21 free fermions in a polyomino of 14 squares

· A B C D E
· F G H · ·
I J K · · ·
L M N · · ·

A to N are unit squares. Spinless fermions fill the lowest 21 levels λₙ of the continuum −∇² in their union, which has hard walls. Bound each level and the total energy. What would spin change?

Bounds are rounded outwards (lower ones down, upper ones up). Gaps and percentages come from the printed bounds.

With area 14, the Li–Yau bound on the sum is 2π×21²/14 ≥ 197.9. Cutting the region into rectangles, and freeing each side that isn't entirely wall, lowers every level. A rectangle's levels are π² times the sum of (half-waves/length)² along x and y:

piece | size | hard on | levels/π²
ABCFGH | 3×2 | left, top | (1/6)² + (1/4)² = 13/144; (1/2)² + (1/4)² = 5/16; (1/6)² + (3/4)² = 85/144; (5/6)² + (1/4)² = 109/144; (1/2)² + (3/4)² = 13/16; (5/6)² + (3/4)² = 181/144; (7/6)² + (1/4)² = 205/144; (1/6)² + (5/4)² = 229/144; (1/2)² + (5/4)² = 29/16; (7/6)² + (3/4)² = 277/144; too high: (5/6)² + (5/4)² = 325/144
DE | 2×1 | right, bottom, top | (1/4)² + 1 = 17/16; (3/4)² + 1 = 25/16; too high: (5/4)² + 1 = 41/16
IJKLMN | 3×2 | left, right, bottom | (1/3)² + (1/4)² = 25/144; (2/3)² + (1/4)² = 73/144; (1/3)² + (3/4)² = 97/144; (2/3)² + (3/4)² = 145/144; 1 + (1/4)² = 17/16; 1 + (3/4)² = 25/16; (1/3)² + (5/4)² = 241/144; (4/3)² + (1/4)² = 265/144; (2/3)² + (5/4)² = 289/144; too high: (4/3)² + (3/4)² = 337/144

Hard partitions raise every level:

piece | size | levels/π²
ABCFGH, IJKLMN | 3×2 | (1/3)² + (1/2)² = 13/36; (2/3)² + (1/2)² = 25/36; (1/3)² + 1 = 10/9; 1 + (1/2)² = 5/4; (2/3)² + 1 = 13/9; 1 + 1 = 2; (4/3)² + (1/2)² = 73/36; (1/3)² + (3/2)² = 85/36; (2/3)² + (3/2)² = 97/36; (4/3)² + 1 = 25/9; too high: (5/3)² + (1/2)² = 109/36
DE | 2×1 | (1/2)² + 1 = 5/4; 1 + 1 = 2; too high: (3/2)² + 1 = 13/4

Crouzeix–Raviart levels μₙ on triangles of diameter at most h give 1/λₙ ≤ 1/μₙ + (0.1893h)² (Liu). This proves λ₂₃ ≥ 26.9, which lets the Lehmann–Goerisch method turn 22 piecewise polynomial Ritz functions into lower bounds. Level by level, there are four lower bounds and two upper ones:

n | ≥ cut | ≥ enclosing 6×4 box | ≥ Liu | ≥ Lehmann | ≤ Ritz | ≤ partitioned
1 | 0.89 | 0.89 | 2.25 | 2.2744 | 2.2745 | 3.57
2 | 1.71 | 1.71 | 3.43 | 3.4490 | 3.4491 | 3.57
3 | 3.08 | 2.74 | 5.69 | 5.7330 | 5.7331 | 6.86
4 | 5.00 | 3.08 | 6.45 | 6.5050 | 6.5051 | 6.86
5 | 5.82 | 3.56 | 7.73 | 7.8134 | 7.8135 | 10.97
6 | 6.64 | 4.93 | 9.34 | 9.4634 | 9.4636 | 10.97
7 | 7.47 | 5.00 | 10.76 | 10.8862 | 10.8864 | 12.34
8 | 8.01 | 5.82 | 11.46 | 11.5714 | 11.5715 | 12.34
9 | 9.93 | 6.64 | 12.18 | 12.3168 | 12.3169 | 12.34
10 | 10.48 | 6.85 | 12.74 | 12.8999 | 12.9000 | 14.26
11 | 10.48 | 7.47 | 13.30 | 13.4884 | 13.4886 | 14.26
12 | 12.40 | 8.01 | 14.84 | 15.0673 | 15.0675 | 19.74
13 | 14.05 | 9.32 | 17.05 | 17.3386 | 17.3389 | 19.74
14 | 15.42 | 9.93 | 17.35 | 17.6272 | 17.6277 | 19.74
15 | 15.42 | 10.14 | 18.94 | 19.2647 | 19.2656 | 20.02
16 | 15.69 | 10.48 | 19.35 | 19.7391 | 19.7393 | 20.02
17 | 16.51 | 10.96 | 19.56 | 19.8995 | 19.9005 | 23.31
18 | 17.88 | 12.33 | 21.85 | 22.3144 | 22.3171 | 23.31
19 | 18.16 | 12.33 | 22.33 | 22.8459 | 22.8483 | 26.60
20 | 18.98 | 12.40 | 23.89 | 24.3945 | 24.4027 | 26.60
21 | 19.80 | 14.05 | 24.71 | 25.2869 | 25.2998 | 27.42

Below, bracketing sums the cut and partitioned columns, and the finer Liu row and the last row sum theirs. The other rows are separate runs. Rows with a polynomial degree use Lehmann–Goerisch and Ritz, on meshes that are plain or graded towards the re-entrant corners. Liu's totals are compared with the last upper bound.

method | size | total ≥ | total ≤ | gap/upper | time
bracketing | 3 and 3 pieces | 233 | 335 | 30% | –
Liu, h = 0.50 | 316 edges | 238.4 | – | 21% | 70 ms
Liu, h = 0.13 | 5296 edges | 295.2 | – | 1.7% | 0.9 s
degree 2 | 93 functions | no bound, as Ritz value 22 is 30.41 | 331.8 | – | 9 ms
degree 3 | 223 functions | 275 | 303 | 9.2% | 30 ms
degree 3, graded | 529 functions | 287 | 302 | 5.0% | 60 ms
degree 5, graded | 2391 functions | 300.179 | 300.210 | 0.010% | 0.2 s

With spin ½, the 21 particles can share orbitals.

up, down | lower | upper | share of the polarized energy
20, 1 | 277.16 | 277.19 | 92%
19, 2 | 256.22 | 256.24 | 85%
18, 3 | 239.10 | 239.12 | 80%
17, 4 | 223.29 | 223.31 | 74%
16, 5 | 211.21 | 211.22 | 70%
15, 6 | 200.93 | 200.95 | 67%
14, 7 | 192.55 | 192.57 | 64%
13, 8 | 186.50 | 186.51 | 62%
12, 9 | 181.48 | 181.49 | 60%
11, 10 | 179.31 | 179.32 | 60%